Ground-state bootstrap of coupled anharmonic modes

On the whole of ℝ³, with ħ = 1, H = ½(p_x² + p_y² + p_z²) + V and
  V = 0.5x² + 0.1x⁴ + 0.5y² + 0.1y⁴ + 0.5z⁴ − 0.1x²z² + xy + 0.1xz.
Bound the ground energy E₀ on both sides.

Bounds, including derived ones, are rounded outwards (lower ones down, upper ones up). Widths and growth factors come from the printed numbers, and keep two significant digits.

The ground state is invariant under (x, y, z) → (−x, −y, −z). The partial derivatives of V are
  V_x = 0.4x³ − 0.2xz² + x + y + 0.1z
  V_y = 0.4y³ + x + y
  V_z = −0.2x²z + 2z³ + 0.1x
Stationarity, ⟨[H, O]⟩ = 0, gives
  O = xp_x: ⟨p_x²⟩ = 0.4⟨x⁴⟩ − 0.2⟨x²z²⟩ + ⟨x²⟩ + ⟨xy⟩ + 0.1⟨xz⟩
  O = yp_y: ⟨p_y²⟩ = 0.4⟨y⁴⟩ + ⟨xy⟩ + ⟨y²⟩
  O = zp_z: ⟨p_z²⟩ = −0.2⟨x²z²⟩ + 2⟨z⁴⟩ + 0.1⟨xz⟩
  O = xp_y − yp_x: −0.4⟨x³y⟩ + 0.4⟨xy³⟩ + 0.2⟨xyz²⟩ + ⟨x²⟩ − ⟨y²⟩ − 0.1⟨yz⟩ = 0
  O = xp_z − zp_x: −0.6⟨x³z⟩ + 2.2⟨xz³⟩ + 0.1⟨x²⟩ − ⟨xz⟩ − ⟨yz⟩ − 0.1⟨z²⟩ = 0
So E₀ = ⟨ε⟩, with ε = 0.3x⁴ − 0.3x²z² + 0.3y⁴ + 1.5z⁴ + x² + 2xy + 0.2xz + y².

Every state has ⟨O†O⟩ ≥ 0, and the ground state also has ⟨O†[H, O]⟩ ≥ 0, as O cannot lower its energy. For O = ∂_x + W, with a polynomial W, these are ⟨P⟩ ≥ 0 and ⟨N⟩ ≥ 0, where
  P = xV_x + W² − W_x, N = ½V_xx − 2WV_x + 0.5|∇W|², and likewise in the other variables.

From below:
  O = ∂_x + 0.9x + 0.5y + 0.1z: P₁ = 0.4x⁴ − 0.2x²z² + 1.81x² + 1.9xy + 0.28xz + 0.25y² + 0.1yz + 0.01z² − 0.9
  O = ∂_y + 0.5x + y: P₂ = 0.4y⁴ + 0.25x² + 2xy + 2y² − 1
  O = ∂_z + 0.1x + 0.9z: P₃ = −0.2x²z² + 2z⁴ + 0.01x² + 0.28xz + 0.81z² − 0.9
  ε − 0.5P₁ − 0.5P₂ − 0.5P₃ = 0.1x⁴ − 0.1x²z² + 0.1y⁴ + 0.5z⁴ − 0.035x² + 0.05xy − 0.08xz − 0.125y² − 0.05yz − 0.41z² + 1.4
This equals 1.21 + vᵀGv, where the positive pivots of G's Gaussian elimination show that it is a sum of squares:
  v = (z², yz, y², xz, xy, x², 1), G = [0.5, 0, −0.02, 0, −0.02, −0.07, −0.205; 0, 0.04, 0, 0.02, −0.02, 0.02, −0.025; −0.02, 0, 0.1, 0.02, 0, −0.01, −0.0625; 0, 0.02, 0.02, 0.04, −0.02, 0, −0.04; −0.02, −0.02, 0, −0.02, 0.02, 0, 0.025; −0.07, 0.02, −0.01, 0, 0, 0.1, −0.0175; −0.205, −0.025, −0.0625, −0.04, 0.025, −0.0175, 0.19], pivots ≈ 0.50, 0.040, 0.099, 0.026, 0.0055, 0.073, 0.0044
Hence E₀ ≥ 1.21.

From above:
  O = ∂_x + 1.5x: N₄ = −1.2x⁴ + 0.6x²z² − 2.4x² − 3xy − 0.3xz − 0.1z² + 1.625
  O = ∂_y + 1.5y: N₅ = −1.2y⁴ − 3xy − 2.4y² + 1.625
  O = ∂_z + 2.1z: N₆ = 0.84x²z² − 8.4z⁴ − 0.1x² − 0.42xz + 3z² + 2.205
  −ε − 0.34N₄ − 0.33N₅ − 0.24N₆ = 0.108x⁴ − 0.1056x²z² + 0.096y⁴ + 0.516z⁴ − 0.16x² + 0.01xy + 0.0028xz − 0.208y² − 0.686z² − 1.61795
This equals −2.12 + Σ vᵀGv:
  v = (z², y², xz, x², 1), G = [0.516, 0, 0, −0.054, −0.343; 0, 0.096, 0, 0, −0.1072; 0, 0, 0.0024, 0, 0.0014; −0.054, 0, 0, 0.108, −0.08305; −0.343, −0.1072, 0.0014, −0.08305, 0.50205], pivots ≈ 0.52, 0.096, 0.0024, 0.10, 0.015
  v = (y, x), G = [0.0064, 0.005; 0.005, 0.0061], pivots ≈ 0.0064, 0.0022
Hence E₀ ≤ 2.12.

Give weight 1 to x, y and z and weight 2 to each momentum. Both conditions, for all O up to a total weight, and stationarity, for products of two such O, form a semidefinite program in the moments. Its least and greatest ⟨H⟩ bound E₀, and its duals are checked exactly. The width between the bounds is relative to the zero-point energy, E₀ − min V ≈ 1.55.

constraints | free moments | lower | upper | width | seconds
⟨V⟩ with position moments only | 21 | −0.0049 | none | — | 0.03
weight 2, without ⟨O†[H, O]⟩ ≥ 0 | 18 | 1.25 | none | — | 0.04
weight 2 (13 operators) | 18 | 1.25 | 2.05 | 0.52 | 0.06
weight 3 (32 operators) | 52 | 1.5465 | 1.580 | 0.022 | 0.3
weight 4 (71 operators) | 109 | 1.549065 | 1.54953 | 3.0×10⁻⁴ | 3
weight 5 (140 operators) | 225 | 1.54907900 | 1.54907978 | 5.0×10⁻⁷ | 40

Trial states give E₀ ≤ 1.634 (Hartree product) and E₀ ≤ 1.54907905 (24 oscillator states a variable). The bootstrap's upper bound passes the first at weight 3.

With constraints left out at weight 4, each bound's distance from the opposite end of the best interval, [1.54907900, 1.54907905], grows by the factor in brackets:

restriction | lower | upper
momenta appear in no product | 1.5428 (×450) | 1.94 (×870)
no O above weight 2 mixes three variables | 1.549065 (×1.0) | 1.54955 (×1.0)
⟨O†O⟩ only without momenta | 1.40 (×11000) | 1.607 (×130)
⟨O†[H, O]⟩ ≥ 0 only to weight 3, stationarity kept | 1.5465 (×180) | 1.580 (×69)
no O of weight 4 acts on y | 1.54870 (×27) | 1.5543 (×12)

The same constraints bound other means. The further columns are uncertified.

mean of | certified at weight 4 | a loose optimum at weight 2, without ⟨O†[H, O]⟩ ≥ 0 | Hartree product state
x² | [0.51327, 0.51370] | 0.7177 | 0.42
y² | [0.50020, 0.50053] | 0.68 | 0.41
z² | [0.3688, 0.3702] | 0.53 | 0.37
xy | [−0.19232, −0.19193] | −0.36 | 0 within 10⁻⁴
yz | [0.00877, 0.00908] | 0.032 | 0 within 10⁻⁴
xz | [−0.01768, −0.01736] | −0.048 | 0 within 10⁻⁴
x⁴ | [0.73358, 0.73419] | 0.5151 | 0.51
p_x² | [0.57422, 0.57434] | 0.48 | 0.59

The loose optimum has ⟨x⁴⟩/⟨x²⟩² = 1.00, as if |x| took a single value, while the true ratio is in [2.779, 2.787]. O = x − 0.93y − 0.07z − 0.03x³ + 0.04x²y has zero mean, ⟨O[H, O]⟩ ≤ 0.8608 and ⟨O²⟩ ≥ 1.2083, so E₁ − E₀ ≤ 0.713 (diagonalization gives 0.710). The harmonic approximation min V + ½Σω, with min V ≈ −0.0048 and ω ≈ 0.33, 0.68, 1.46, gives 1.2302, which is provably too low.